Order of two Bloch levels at k = (1/2, 0, 0) in a base-centred orthorhombic lattice with space group Aem2

A particle in the infinite continuum has H = −∇² + V, with

V = −C₁ + 0.6 C₂ − 1.5 C₃
C₁ = cos x
C₂ = sin 2z
C₃ = sin x sin y cos z

The coordinates are the phases bᵢ·r of the conventional cell's reciprocal basis, so ∇² = ∂x² + 1.5∂y² + 0.5∂z², with energies in units of ħ²b₁²/2m. Reciprocal vectors G = (h, j, l) have integer entries with j + l even, and |G|² = h² + 1.5j² + 0.5l².

At Bloch vector k = (1/2, 0, 0), sector A is even under (x, y, z) → (−x, y + π, z) and (x, −y + π, z). Sector B is even under (x, −y + π, z), and odd under (−x, y + π, z). Bound their lowest levels, E_A and E_B, and Δ = E_B − E_A.

Bounds are rounded outwards (lower ones down, upper ones up). Percentages and bounds on Δ come from the printed numbers.

Term by term V ≥ −(1×1 + 0.6×1 + 1.5×1) = −3.1, and subdividing the cell proves V ≥ v = −2.16.

Sector A has symmetrized waves of kinetic energy 0.25, 2.25, 2.25, …, of which eight are needed.

function | kinetic energy t | mean square
f₁ = cos(x/2) | 0.25 | 1/2
f₂ = cos(3x/2) | 2.25 | 1/2
f₃ = sin(x/2) sin y cos z | 2.25 | 1/8
f₄ = cos(x/2) sin 2z | 2.25 | 1/4
f₅ = sin(3x/2) sin y cos z | 4.25 | 1/8
f₆ = cos(3x/2) sin 2z | 4.25 | 1/4
f₇ = cos(5x/2) | 6.25 | 1/2
f₈ = sin(5x/2) sin y cos z | 8.25 | 1/8

C₁f₁ = (1/2) f₁ + (1/2) f₂
C₂f₁ = f₄
C₃f₁ = (1/2) f₃ + (1/2) f₅
Vf₁ = −0.5 f₁ − 0.5 f₂ − 0.75 f₃ + 0.6 f₄ − 0.75 f₅
C₁f₂ = (1/2) f₁ + (1/2) f₇
C₂f₂ = f₆
C₃f₂ = −(1/2) f₃ + (1/2) f₈
Vf₂ = −0.5 f₁ + 0.75 f₃ + 0.6 f₆ − 0.5 f₇ − 0.75 f₈

So f₁ has energy θ = 0.25 − 0.5 = −0.25, and squared couplings (after normalization) w₂ = 0.5² = 0.25, w₃ = 0.75²/4 = 0.140625, w₄ = 0.6²/2 = 0.18 and w₅ = 0.75²/4 = 0.140625. Orthogonal to f₁ and f₂, H ≥ t + v ≥ 2.25 − 2.16 = 0.09. So E = −0.731 is a lower bound if the Schur complement of H − E on f₁ and f₂ is nonnegative. Each other function lowers that by at most the product of its couplings over t + v − E, which leaves 1/2 × [[a, b], [b, c]], with
a = 0.481 − 0.320625/0.821 − 0.140625/2.821 ≥ 0.0406
c = 2.981 − 0.140625/0.821 − 0.18/2.821 − 0.25/4.821 − 0.140625/6.821 ≥ 2.6734
|b| = |−0.5 + 0.140625/0.821| ≤ 0.3288
As a > 0 and ac ≥ b², E_A ≥ −0.731. From above, f₁ + u f₂ has energy (−0.25 − u + 2.25 u²)/(1 + u²), and u = 0.19 gives E_A ≤ −0.346.

Sector B starts at t = 0.25, 2.25, 2.25, …, of which eight are needed.

function | t | mean square
g₁ = sin(x/2) | 0.25 | 1/2
g₂ = sin(3x/2) | 2.25 | 1/2
g₃ = cos(x/2) sin y cos z | 2.25 | 1/8
g₄ = sin(x/2) sin 2z | 2.25 | 1/4
g₅ = cos(3x/2) sin y cos z | 4.25 | 1/8
g₆ = sin(3x/2) sin 2z | 4.25 | 1/4
g₇ = sin(5x/2) | 6.25 | 1/2
g₈ = cos(5x/2) sin y cos z | 8.25 | 1/8

C₁g₁ = −(1/2) g₁ + (1/2) g₂
C₂g₁ = g₄
C₃g₁ = (1/2) g₃ − (1/2) g₅
Vg₁ = 0.5 g₁ − 0.5 g₂ − 0.75 g₃ + 0.6 g₄ + 0.75 g₅
C₁g₂ = (1/2) g₁ + (1/2) g₇
C₂g₂ = g₆
C₃g₂ = (1/2) g₃ − (1/2) g₈
Vg₂ = −0.5 g₁ − 0.75 g₃ + 0.6 g₆ − 0.5 g₇ + 0.75 g₈

Here θ = 0.25 + 0.5 = 0.75, and w₂ = 0.5² = 0.25, w₃ = 0.75²/4 = 0.140625, w₄ = 0.6²/2 = 0.18 and w₅ = 0.75²/4 = 0.140625. Keeping g₁ and g₂, with E = −0.36 below 2.25 − 2.16:
a = 1.11 − 0.320625/0.45 − 0.140625/2.45 ≥ 0.34
c = 2.61 − 0.140625/0.45 − 0.18/2.45 − 0.25/4.45 − 0.140625/6.45 ≥ 2.146
|b| = |−0.5 − 0.140625/0.45| ≤ 0.813
As a > 0 and ac ≥ b², E_B ≥ −0.36. From above, g₁ + u g₂ has energy (0.75 − u + 2.25 u²)/(1 + u²), and u = 0.3 gives E_B ≤ 0.60.

So far −0.014 ≤ Δ ≤ 1.331, which leaves the order open. Now let P project on a sector's n functions of least kinetic energy, listed above or not. Ritz's upper bound ignores the rest. Schur's lower bound keeps the couplings to them, but lowers V to −2.16 among them. Aronszajn's lowers W = V + 2.16 ≥ 0 to WP(PWP)⁻¹PW, and also bounds the second level, which Temple's inequality needs.

sector | n | Ritz (upper) | Schur | Aronszajn | Temple | (upper − best lower)/splitting | time
A | 1 | −0.25 | −0.89 | −0.76 | −2.35 | 63% | 4 ms
A | 6 | −0.455 | −0.540 | −0.530 | −0.584 | 9.2% | 4 ms
A | 14 | −0.5012 | −0.5053 | −0.5051 | −0.5146 | 0.48% | 4 ms
A | 33 | −0.504297 | −0.504345 | −0.504344 | −0.504606 | 0.0058% | 6 ms
A | 75 | −0.50433835 | −0.50433841 | −0.50433841 | −0.50433902 | 7.4×10⁻⁶% | 12 ms
B | 1 | 0.75 | −0.43 | −0.27 | no bound | 125% | 4 ms
B | 6 | 0.352 | 0.272 | 0.283 | 0.126 | 8.5% | 4 ms
B | 14 | 0.3163 | 0.3076 | 0.3080 | 0.2660 | 1.0% | 5 ms
B | 33 | 0.309683 | 0.309601 | 0.309604 | 0.308697 | 0.0097% | 6 ms
B | 75 | 0.30961294 | 0.30961270 | 0.30961270 | 0.30960786 | 2.9×10⁻⁵% | 13 ms

Hence 0.81395105 ≤ Δ ≤ 0.81395135, and A is lower. Among all the levels at this k (uncertified), E_A is band 1 and E_B is band 2.

First-order perturbation theory gives Δ = 1. Second order gives −0.25 − 0.570625/2 − 0.140625/4 ≈ −0.570 for A, which is provably too low, by about 8.1% of |Δ|. For B it gives 0.75 − 0.570625/2 − 0.140625/4 ≈ 0.430, which is provably too high, by about 15% of |Δ|.

Against E_A ≈ −0.504338, at n = 14 the Ritz value, −0.501226, is 0.003112 too high and the Schur bound, −0.505269, is 0.000931 too low. The omitted part of the state has mean kinetic energy 8.4 and mean potential −0.3 (uncertified), where the bound assumes −2.16. Giving every omitted function the least of their kinetic energies, 8.25, makes the Schur bound −0.505357, which multiplies its error by 1.1. Using the floor −3.1 instead makes the Schur bound −0.505948, which multiplies its error by 1.7.